Ground-state bootstrap of coupled anharmonic modes

On the whole of ℝ², with ħ = 1, H = p_x² + 0.5p_y² + V and
  V = x⁴ + 0.5y⁴ − 0.25x³y.
Bound the ground energy E₀ on both sides.

Bounds, including derived ones, are rounded outwards (lower ones down, upper ones up). Widths, growth factors and percentages come from the printed numbers, and keep two significant digits.

The ground state is invariant under (x, y) → (−x, −y). The partial derivatives of V are
  V_x = 4x³ − 0.75x²y
  V_y = −0.25x³ + 2y³
Stationarity, ⟨[H, O]⟩ = 0, gives
  O = xp_x: ⟨p_x²⟩ = 2⟨x⁴⟩ − 0.375⟨x³y⟩
  O = yp_y: ⟨p_y²⟩ = −0.25⟨x³y⟩ + 2⟨y⁴⟩
  O = 0.5xp_y − yp_x: −0.125⟨x⁴⟩ − 4⟨x³y⟩ + 0.75⟨x²y²⟩ + ⟨xy³⟩ = 0
So E₀ = ⟨ε⟩, with ε = 3x⁴ − 0.75x³y + 1.5y⁴.

Every state has ⟨O†O⟩ ≥ 0, and the ground state also has ⟨O†[H, O]⟩ ≥ 0, as O cannot lower its energy. For O = ∂_x + W, with a polynomial W, these are ⟨P⟩ ≥ 0 and ⟨N⟩ ≥ 0, where
  P = 0.5xV_x + W² − W_x, N = ½V_xx − 2WV_x + W_x² + 0.5W_y², and likewise in the other variables, with their own ⟨p²⟩ from above as the first term of P.

From below:
  O = ∂_x + x: P₁ = 2x⁴ − 0.375x³y + x² − 1
  O = ∂_y + y: P₂ = −0.25x³y + 2y⁴ + y² − 1
  ε − P₁ − 0.5P₂ = x⁴ − 0.25x³y + 0.5y⁴ − x² − 0.5y² + 1.5
This equals 1.03 + vᵀGv, where the positive pivots of G's Gaussian elimination show that it is a sum of squares:
  v = (y², xy, x², 1), G = [0.5, 0, −0.07, −0.25; 0, 0.14, −0.125, 0; −0.07, −0.125, 1, −0.5; −0.25, 0, −0.5, 0.47], pivots ≈ 0.50, 0.14, 0.88, 0.019
Hence E₀ ≥ 1.03.

From above:
  O = ∂_x + 2.1x: N₃ = −16.8x⁴ + 3.15x³y + 6x² − 0.75xy + 4.41
  O = ∂_y + 2.1y: N₄ = 1.05x³y − 8.4y⁴ + 3y² + 2.205
  −ε − 0.24N₃ − 0.24N₄ = 1.032x⁴ − 0.258x³y + 0.516y⁴ − 1.44x² + 0.18xy − 0.72y² − 1.5876
This equals −2.38 + vᵀGv:
  v = (y², xy, x², 1), G = [0.516, 0, −0.01, −0.36; 0, 0.02, −0.129, 0.09; −0.01, −0.129, 1.032, −0.72; −0.36, 0.09, −0.72, 0.7924], pivots ≈ 0.52, 0.020, 0.20, 0.029
Hence E₀ ≤ 2.38.

Give weight 1 to x and y and weight 2 to each momentum. Both conditions, for all O up to a total weight, and stationarity, for products of two such O, form a semidefinite program in the moments. Its least and greatest ⟨H⟩ bound E₀, and its duals are checked exactly. The width between the bounds is relative to the zero-point energy, E₀ − min V ≈ 1.59.

constraints | free moments | lower | upper | width | seconds
⟨V⟩ with position moments only | 8 | −0.0001 | none | — | 0.02
weight 2, without ⟨O†[H, O]⟩ ≥ 0 | 7 | 1.11 | none | — | 0.02
weight 2 (8 operators) | 7 | 1.11 | 2.35 | 0.78 | 0.04
weight 3 (16 operators) | 15 | 1.5836 | 1.644 | 0.038 | 0.05
weight 4 (30 operators) | 24 | 1.588363 | 1.5894 | 6.5×10⁻⁴ | 0.1
weight 5 (50 operators) | 39 | 1.58838485 | 1.5883864 | 9.7×10⁻⁷ | 0.4
weight 6 (80 operators) | 55 | 1.58838489 | 1.58838492 | 1.9×10⁻⁸ | 2

Trial states give E₀ ≤ 1.5906 (Hartree product) and E₀ ≤ 1.58838490 (44 oscillator states a variable). The bootstrap's upper bound passes the first at weight 4.

With constraints left out at weight 4, each bound's distance from the opposite end of the best interval, [1.58838489, 1.58838490], grows by the factor in brackets:

restriction | lower | upper
no product of two momenta | 1.58819 (×8.9) | 1.5894 (×1.0)
no O above weight 2 mixes variables | 1.58763 (×34) | 1.5968 (×8.3)
⟨O†O⟩ only without momenta | 1.09 (×23000) | 1.74 (×150)
⟨O†[H, O]⟩ ≥ 0 only to weight 3, stationarity kept | 1.5836 (×220) | 1.644 (×55)
⟨O†O⟩ only to weight 3 | 1.5836 (×220) | 1.608 (×19)

The same constraints bound other means. The further columns are uncertified.

mean of | certified at weight 4 | a loose optimum at weight 2, without ⟨O†[H, O]⟩ ≥ 0 | Hartree product state
x² | [0.3622, 0.3634] | 0.50 | 0.36
y² | [0.3620, 0.3632] | 0.50 | 0.36
xy | [0.01508, 0.01548] | 0.021 | 0 within 10⁻⁴
x⁴ | [0.35612, 0.35636] | 0.26 | 0.35
p_x² | [0.70575, 0.70622] | 0.50 | 0.71

The covariance of x and y is in [0.01508, 0.01548], so they are correlated. The variance of y is at least 0.362, so the dipole sum rule makes its polarizability at least 4 × 0.362² ≥ 0.524. A Gaussian with variances 0.35 and 0.35 gives E₀ ≤ 1.6227, above the best upper bound by 2.2% of the zero-point energy.